Weighted cluster bounds for the t–J–V model on a two-dimensional net with triangles, pentagons, hexagons and four sites per cell at n = 1/2

Spin-½ electrons move on an infinite two-dimensional lattice with sites A, B, C and D in each cell, and the operators c are projected so that no site is doubly occupied. Each cell's bonds, with the far end's cell offset in brackets, are of five types:
  α: A–B, B–A(1,1)
  β: A–D
  γ: B–C
  δ: C–D(1,0), D–C(0,1)
  ζ: A–A(1,1)
Coordination numbers are 5 for A, and 3 for B, C and D.

  H = Σ_bonds [−t T_ij + V n_i n_j + J(S_i·S_j − (1/4) n_i n_j)],

with T_ij = Σ_σ (c†_iσ c_jσ + h.c.), n_i = n_i↑ + n_i↓ and S_i the spin at i. Here t = −1, V = 3 and J = 0.5. There are n = 1/2 electrons per site, or 2 per cell, and e is the ground-state energy per site. How well do clusters of 2 to 10 sites bound e from below?

Bounds are rounded outwards (lower ones down, upper ones up). Unless stated otherwise, gaps and percentages come from the printed numbers.

Single bonds. First write H as a sum of two-site operators h.
  α, 2 per cell (1 = A, 2 = B): h = T_12 + 0.5 S_1·S_2 + 2.875 n_1 n_2. With N = 0 to 2 electrons the lowest levels are 0, −1 and 2.5.
  β, 1 per cell (1 = A, 2 = D): the same h as α.
  γ, 1 per cell (1 = B, 2 = C): the same h as α.
  δ, 2 per cell (1 = C, 2 = D): the same h as α.
  ζ, 1 per cell (1 = A, 2 = A): the same h as α.
The minima add, so e ≥ [2 × (−1) − 1 − 1 + 2 × (−1) − 1]/4 = −1.7500.

Upper bounds come from trial states. Uncorrelated sites, filled at random, have energy 161/128. A Fermi sea with one fixed spin direction on each site (a net spin of 0.25 per site) gives e ≤ −0.2237. Separate strips holding 25/28 of the bonds, in matrix-product states of bond dimension 50, give e ≤ −0.2163. A gap is the distance from a lower bound to −0.2237, relative to the energy 161/128 + 0.2237 ≈ 1.4815 gained over the uncorrelated sites.

Anderson's clusters. Averaging a ground state over the lattice's symmetries keeps its energy and gives equivalent terms equal means. So if a cluster operator h has the same total coefficient, for each type of term, as one cell of H − μ Σ n_i, then 4e − 2μ = ⟨h⟩, which is at least the lowest level λ of h over all sectors of particle number and Sᶻ. Each bound has its own best μ, and a cluster's means refer to a mixture of the lowest states of h with the right density. Several clusters (I, II, …) may share h, and then their λ add. In equal sharing, each of them counts once for every symmetric copy that it has per cell. The table gives the lower bound on e when each total is shared equally, and when the shares are optimized. Sites are named by position, so B10 is site B of cell (1,0).
row | sites | shape | bonds | largest sector | equal weights | optimized | gap | seconds
(a) | A00 B00 A11; A00 D00 C01; A00 B00 C00 | triangle; path; path | 2α 1ζ; 1β 1δ; 1α 1γ | 6 | −0.8249 | −0.6429 | 28% | 0.1
(b) | A00 B00 A11; B00 C00 D10; A00 D00 C01 | triangle; path; path | 2α 1ζ; 1γ 1δ; 1β 1δ | 6 | −0.7474 | −0.5801 | 24% | 0.1
(c) | A00 B00 C00 A11; C00 A10 D10 C11 | triangle, one dangling site; star | 2α 1γ 1ζ; 1β 2δ | 12 | −0.3989 | −0.3976 | 12% | <0.1
(d) | A00 B00 D00 C01 A11; A00 B00 C00 A11 B11 | triangle, two dangling sites; triangle, two dangling sites | 2α 1β 1δ 1ζ; 3α 1γ 1ζ | 30 | −0.9077 | −0.5721 | 24% | 0.3
(e) | A00 B00 C00 D10 A11; C00 A10 D10 C11 D21 | triangle, two dangling sites; tree | 2α 1γ 1δ 1ζ; 1β 3δ | 30 | −0.6515 | −0.3554 | 8.9% | 0.2
(f) | A00 B00 C00 D00 C01 A11 | triangle, three dangling sites | 2α 1β 1γ 1δ 1ζ | 90 | −0.6738 | −0.5665 | 23% | 0.1
(g) | A00 B00 C00 A10 D10 A11 | triangle, three dangling sites | 2α 1β 1γ 1δ 1ζ | 90 | −0.4685 | −0.4626 | 16% | 0.1
(h) | A00 B00 C00 D00 C01 A11 D11 | triangle, 5-ring, one dangling site | 2α 2β 1γ 2δ 1ζ | 210 | −0.3829 | −0.3794 | 11% | 0.2
(i) | A00 B00 C00 A10 D10 A11 C11 | triangle, four dangling sites | 2α 1β 1γ 2δ 1ζ | 210 | −0.3909 | −0.3219 | 6.6% | 0.2
(j) | A00 B00 C00 D00 C01 A11 B11 D11 | triangle, 5-ring, two dangling sites | 3α 2β 1γ 2δ 1ζ | 560 | −0.6394 | −0.3779 | 10% | 1
(k) | C00 A10 D10 A11 B11 C11 D21 A22 | triangle, five dangling sites | 2α 1β 1γ 3δ 1ζ | 560 | −0.5651 | −0.3047 | 5.5% | 0.8
(l) | A00 B00 C00 D10 A11 B11 C11 D11 A22 | two triangles, 6-ring, one dangling site | 4α 1β 2γ 2δ 2ζ | 1680 | −0.5486 | −0.3799 | 11% | 1
(m) | A00 B00 C00 D00 C01 A11 B11 D11 C12 A22 | two triangles, 5-ring, two dangling sites | 4α 2β 1γ 3δ 2ζ | 4200 | −0.5039 | −0.3060 | 5.6% | 20
(n) | A00 B00 C00 D10 A11 B11 C11 D11 D21 A22 | two triangles, 6-ring, two dangling sites | 4α 1β 2γ 3δ 2ζ | 4200 | −0.5349 | −0.2992 | 5.1% | 22
With equal weights (d), (e), (f), (g), (j), (k), (l), (m) and (n) each lose to some smaller cluster. Optimized, (e) with 5 sites beats every equal-weight row. At equal size, optimized (i) beats (h) and (k) beats (j) despite having fewer bonds.

Number the sites as listed, from 1. Row (a) has bonds α 12 23, ζ 13 in I, β 12, δ 23 in II and α 12, γ 23 in III. Its optimized weights, at μ = 5.38, round to
  h on I = 1.56(T_12 + T_23)/2 + T_13 + 1.06(S_1·S_2 + S_2·S_3)/2 + 0.5 S_1·S_3 + 4.99(n_1 n_2 + n_2 n_3)/2 + 2.875 n_1 n_3 − 3.41(n_1 + n_3)/2 − 2.1 n_2.
  h on II = T_12 + 2 T_23 + 0.5 S_1·S_2 + S_2·S_3 + 2.875 n_1 n_2 + 5.75 n_2 n_3 − 1.5 n_1 − 3.16 n_3 − 5.38 n_2.
  h on III = 0.44 T_12 + T_23 − 0.06 S_1·S_2 + 0.5 S_2·S_3 + 0.76 n_1 n_2 + 2.875 n_2 n_3 − 0.47 n_1 − 3.28 n_2 − 2.22 n_3.
With 0, 1, 2, … electrons the lowest levels are about 0.00, −2.708, −2.708, 1.95 on I; 0.00, −6.702, −6.700, −2.22 on II; 0.00, −3.923, −3.923, −2.71 on III. The proved minima give e ≥ [−2.7077 − 6.7017 − 3.9232 + 5.38 × 2]/4 ≥ −0.6432. A separate certificate, not shown, has less rounded coefficients, and its own minima over all particle numbers give −0.6429.

Row (b) has bonds α 12 23, ζ 13 in I, γ 12, δ 23 in II and β 12, δ 23 in III. Its optimized weights, at μ = 4.67, round to
  h on I = 2(T_12 + T_23)/2 + T_13 + (S_1·S_2 + S_2·S_3)/2 + 0.5 S_1·S_3 + 5.75(n_1 n_2 + n_2 n_3)/2 + 2.875 n_1 n_3 − 4(n_1 + n_3)/2 − 3.12 n_2.
  h on II = T_12 + 0.97 T_23 + 0.5 S_1·S_2 + 0.66 S_2·S_3 + 2.875 n_1 n_2 + 2.67 n_2 n_3 − 1.55 n_1 − 2.06 n_2 − 0.68 n_3.
  h on III = T_12 + 1.03 T_23 + 0.5 S_1·S_2 + 0.34 S_2·S_3 + 2.875 n_1 n_2 + 3.08 n_2 n_3 − 0.67 n_1 − 2.61 n_3 − 3.99 n_2.
The levels are about 0.00, −3.827, −3.827, 1.13 on I; 0.00, −3.096, −3.098, 0.67 on II; 0.00, −4.735, −4.734, −1.75 on III. The proved minima give e ≥ [−3.8274 − 3.0981 − 4.7352 + 4.67 × 2]/4 ≥ −0.5802. A separate certificate with less rounded coefficients gives −0.5801.

Row (c) has bonds α 12 24, γ 23, ζ 14 in I and β 23, δ 13 34 in II. Its optimized weights, at μ = 4.06, round to
  h on I = 2(T_12 + T_24)/2 + T_23 + T_14 + (S_1·S_2 + S_2·S_4)/2 + 0.5 S_2·S_3 + 0.5 S_1·S_4 + 5.75(n_1 n_2 + n_2 n_4)/2 + 2.875 n_2 n_3 + 2.875 n_1 n_4 − 2.55(n_1 + n_4)/2 − 4.06 n_2 − 1.5 n_3.
  h on II = T_23 + 2(T_13 + T_34)/2 + 0.5 S_2·S_3 + (S_1·S_3 + S_3·S_4)/2 + 2.875 n_2 n_3 + 5.75(n_1 n_3 + n_3 n_4)/2 − 1.51 n_2 − 2.56(n_1 + n_4)/2 − 4.06 n_3.
The levels are about 0.00, −4.804, −4.805, −3.26, 2.64 on I; 0.00, −4.906, −4.83, −4.903, −0.13 on II. The proved minima give e ≥ [−4.8055 − 4.9061 + 4.06 × 2]/4 = −0.3979. A separate certificate with less rounded coefficients gives −0.3976.

Row (k) has bonds α 45 58, β 23, γ 56, δ 13 36 67, ζ 48. In its certificate, at μ = 5.26, h is the sum over rows of the coefficient times the average of the operators.
operators | equal share | mean at equal shares (uncertified) | optimized coefficient, rounded
T_ij on δ bonds, total 2:
  T_13 | 1/3 | −0.47 | 0.8
  T_36 | 1/3 | −0.11 | 0.95
  T_67 | 1/3 | −0.47 | 0.25
S_i·S_j on δ bonds, total 1:
  S_1·S_3 | 1/3 | −0.07 | −0.19
  S_3·S_6 | 1/3 | −0.0008 | 0.74
  S_6·S_7 | 1/3 | −0.03 | 0.45
n_i n_j on δ bonds, total 5.75:
  n_1 n_3 | 1/3 | 0.09 | 1.69
  n_3 n_6 | 1/3 | 0.02 | 3.62
  n_6 n_7 | 1/3 | 0.05 | 0.44
n_i on A, total −5.26:
  n_2 | 1/3 | 0.57 | −1.8
  n_4, n_8 | 2/3 | 0.11 | −3.46
n_i on C, total −5.26:
  n_1 | 1/2 | 0.60 | −1.3
  n_6 | 1/2 | 0.12 | −3.96
n_i on D, total −5.26:
  n_3 | 1/2 | 0.35 | −5.17
  n_7 | 1/2 | 0.93 | −0.09
The terms that leave no choice add 2(T_45 + T_58)/2 + T_23 + T_56 + T_48 + (S_4·S_5 + S_5·S_8)/2 + 5.75(n_4 n_5 + n_5 n_8)/2 + 0.5 S_2·S_3 + 2.875 n_2 n_3 + 0.5 S_5·S_6 + 2.875 n_5 n_6 + 0.5 S_4·S_8 + 2.875 n_4 n_8 − 5.26 n_5.
The levels are about 0.00, −6.37, −11.64, −11.738, −11.740, −11.738, −11.16, −7.64, −2.28. The proved minimum gives e ≥ [−11.7401 + 5.26 × 2]/4 ≥ −0.3051. A separate certificate with less rounded coefficients gives −0.3047. Equal weights let ⟨n_7⟩ exceed ⟨n_3⟩ by 0.58, and the optimum brings both to about 0.81.

Reweighting (k) gains 0.2604, or 76% of its gap at equal weights. By the unrounded bounds of separate runs, reweighting only n_i gives 81% of that gain, only T_ij gives 13%, only n_i n_j gives 5% and only S_i·S_j gives 3%. Reweighting all but n_i gives 31%, all but T_ij gives 96%, all but n_i n_j gives 98% and all but S_i·S_j gives 99%.

The gap 0.0810 of (k) splits among the terms of H by the difference of their uncertified means:
term | coefficient per site | mean in the bound | in the best trial state | part of the gap
T_ij on α bonds | 0.5 | −0.29055 | −0.25254 | 0.0190
T_ij on β bonds | 0.25 | −0.53022 | −0.29601 | 0.0586
T_ij on γ bonds | 0.25 | −0.40056 | −0.29444 | 0.0265
T_ij on δ bonds | 0.5 | −0.36857 | −0.28975 | 0.0394
T_ij on ζ bonds | 0.25 | −0.19488 | 0.01013 | 0.0513
S_i·S_j on α bonds | 0.25 | −0.06649 | 0.01034 | 0.0192
n_i n_j on α bonds | 1.4375 | 0.10382 | 0.04137 | −0.0898
S_i·S_j on β bonds | 0.125 | −0.02207 | 0.00866 | 0.0038
n_i n_j on β bonds | 23/32 | 0.03483 | 0.03462 | −0.0002
S_i·S_j on γ bonds | 0.125 | −0.01582 | 0.01134 | 0.0034
n_i n_j on γ bonds | 23/32 | 0.07992 | 0.04537 | −0.0248
S_i·S_j on δ bonds | 0.25 | −0.02609 | 0.01128 | 0.0093
n_i n_j on δ bonds | 1.4375 | 0.07032 | 0.04513 | −0.0362
S_i·S_j on ζ bonds | 0.125 | 0.00038 | 0.00092 | 0.0001
n_i n_j on ζ bonds | 23/32 | 0.00183 | 0.00369 | 0.0013
These approximate parts add up to 0.0809.

Result: −0.2992 ≤ e ≤ −0.2237, a gap of 5.1%. The lower bound comes from row (n), by a separate certificate that is not shown.